Quantum bond vibrations in a C₁₆H₁₂⁺ skeleton with one four-membered ring and two six-membered rings

In a Su–Schrieffer–Heeger model without Coulomb terms, 15 π electrons in all, each of spin ½, move on 16 carbon atoms, bonded along 1–2–3–4–5–6–7–8–3, 2–11–12–13–14–15–16–11, 6–10–9–7. The one-electron matrix h has −t on each of the 18 bonds, and each t is the coordinate of its own untruncated oscillator, with the potential (t − 1)²/κ and the quantum ω. In units of an unstrained bond's hopping, κ = 0.8 and ω = 0.1. Enclose the ground energy E, counted from the free oscillators' zero-point energy.

Bounds are rounded outwards (lower ones down, upper ones up), and both terms of a bond's energy are rounded so as to lower it. The tables' gaps come from the printed numbers.

At t = 1, det(x + h) = (x − 1)(x + 1)(x¹⁴ − 17x¹² + 109x¹⁰ − 331x⁸ + 494x⁶ − 342x⁴ + 88x² − 4). The occupied Hückel levels are −2.424, −2.183, −1.761, −1.266, −1.077, −1.000, −0.658, −0.239, the last singly, which before rounding give −20.980. A Lewis structure that doubles 1–2, 3–8, 4–5, 6–10, 7–9, 11–16, 12–13, at t = 1.8, gives E ≤ −7·2.8 = −19.6.

At any geometry the electrons' energy is at least −tr|X| − μ, with X = h − μ, and tr|X| ≤ tr(A + XA⁻¹X)/2 for every matrix A > 0. That is quadratic in the t's, so H lies above a set of softened harmonic oscillators. For μ = 0 and a diagonal A, each atom adds −A/2. A bond gains −ct², with c the mean of 1/A on its two atoms, and its ground energy is −c/(1 − κc) + (ω/2)(√(1 − κc) − 1).
A = 2.3, as in McClelland's bound, gives E ≥ −16·1.15 − 18(0.6667 + 0.0097) = −30.5752. Better, take A = 1.7 on the one atom with one bond, 2.2 on the ten atoms with two bonds and 2.6 on the five atoms with three bonds:
one bond of type 1–3: c = 215/442, 1 − κc = 135/221, energy −0.7963 − 0.011
six bonds of type 2–2: c = 5/11, 1 − κc = 7/11, energy −0.7143 − 0.0102
eight bonds of type 2–3: c = 60/143, 1 − κc = 95/143, energy −0.6316 − 0.0093
three bonds of type 3–3: c = 5/13, 1 − κc = 9/13, energy −0.5556 − 0.0084
So E ≥ −(1·1.7 + 10·2.2 + 5·2.6)/2 − 1·0.8073 − 6·0.7245 − 8·0.6409 − 3·0.564 = −30.3235.

From above, relaxing the bonds to t = 1 + κp, with p the bond order, moves the levels to −3.46, −3.19, −2.56, −1.90, −1.64, −1.54, −1.13, −0.51, at an elastic cost of 5.211. From the unrounded levels, that determinant gives E ≤ −26.149, and mixing in states with one phonon and one electron–hole pair gives E ≤ −26.215 (30 ms). The tables give upper minus lower bound relative to the upper bound's gain over Hückel, here 5.235. The choice A = |X|, with μ at the Fermi level, makes the inequality exact at one geometry, but here μ lies on the half-filled level, so |X| is singular. The first two rows are worked above, and the last bound is a separate certificate with a full matrix A.
A | E ≥ | gap
a number | −30.5752 | 83%
by number of bonds | −30.3235 | 78%
optimized (0.1 s) | −26.697 | 9.2%

The optimized A leaves frequencies of 0.09 to 0.84 times ω. Against the determinant it loses 0.548, 43% of that in the potential's minimum and 57% in zero-point energy, while the phonon admixture gains 0.066. Uncertified:
bonds | relaxed t | mean t in the lower bound
1–2 | 1.68 | 1.68
2–3 | 1.30 | 1.29
2–11 | 1.25 | 1.26
3–4 | 1.47 | 1.46
3–8 | 1.45 | 1.46
4–5 | 1.52 | 1.53
5–6 | 1.52 | 1.50
6–7 | 1.31 | 1.32
6–10 | 1.29 | 1.30
7–8 | 1.57 | 1.54
7–9 | 1.26 | 1.28
9–10 | 1.59 | 1.56
11–12, 11–16 | 1.50 | 1.50
12–13, 15–16 | 1.54 | 1.54
13–14, 14–15 | 1.53 | 1.52

one change | range of relaxed t | E ≥, optimized A | E ≤ | gap
ω = 0.03 | as above | −26.476 | −26.170 | 5.9%
ω = 0.3 | as above | −27.286 | −26.328 | 18%
ω = 0.5 | as above | −27.822 | −26.422 | 26%
ω = 1 | as above | −29.034 | −26.609 | 43%
κ = 0.1 | 1.04 to 1.08 | −21.737 | −21.632 | 16%
κ = 0.2 | 1.07 to 1.16 | −22.452 | −22.285 | 13%
κ = 0.3 | 1.11 to 1.25 | −23.160 | −22.939 | 11%
κ = 1.2 | 1.35 to 2.05 | −29.549 | −28.848 | 8.9%
κ = 1.5 | 1.41 to 2.33 | −31.701 | −30.829 | 8.9%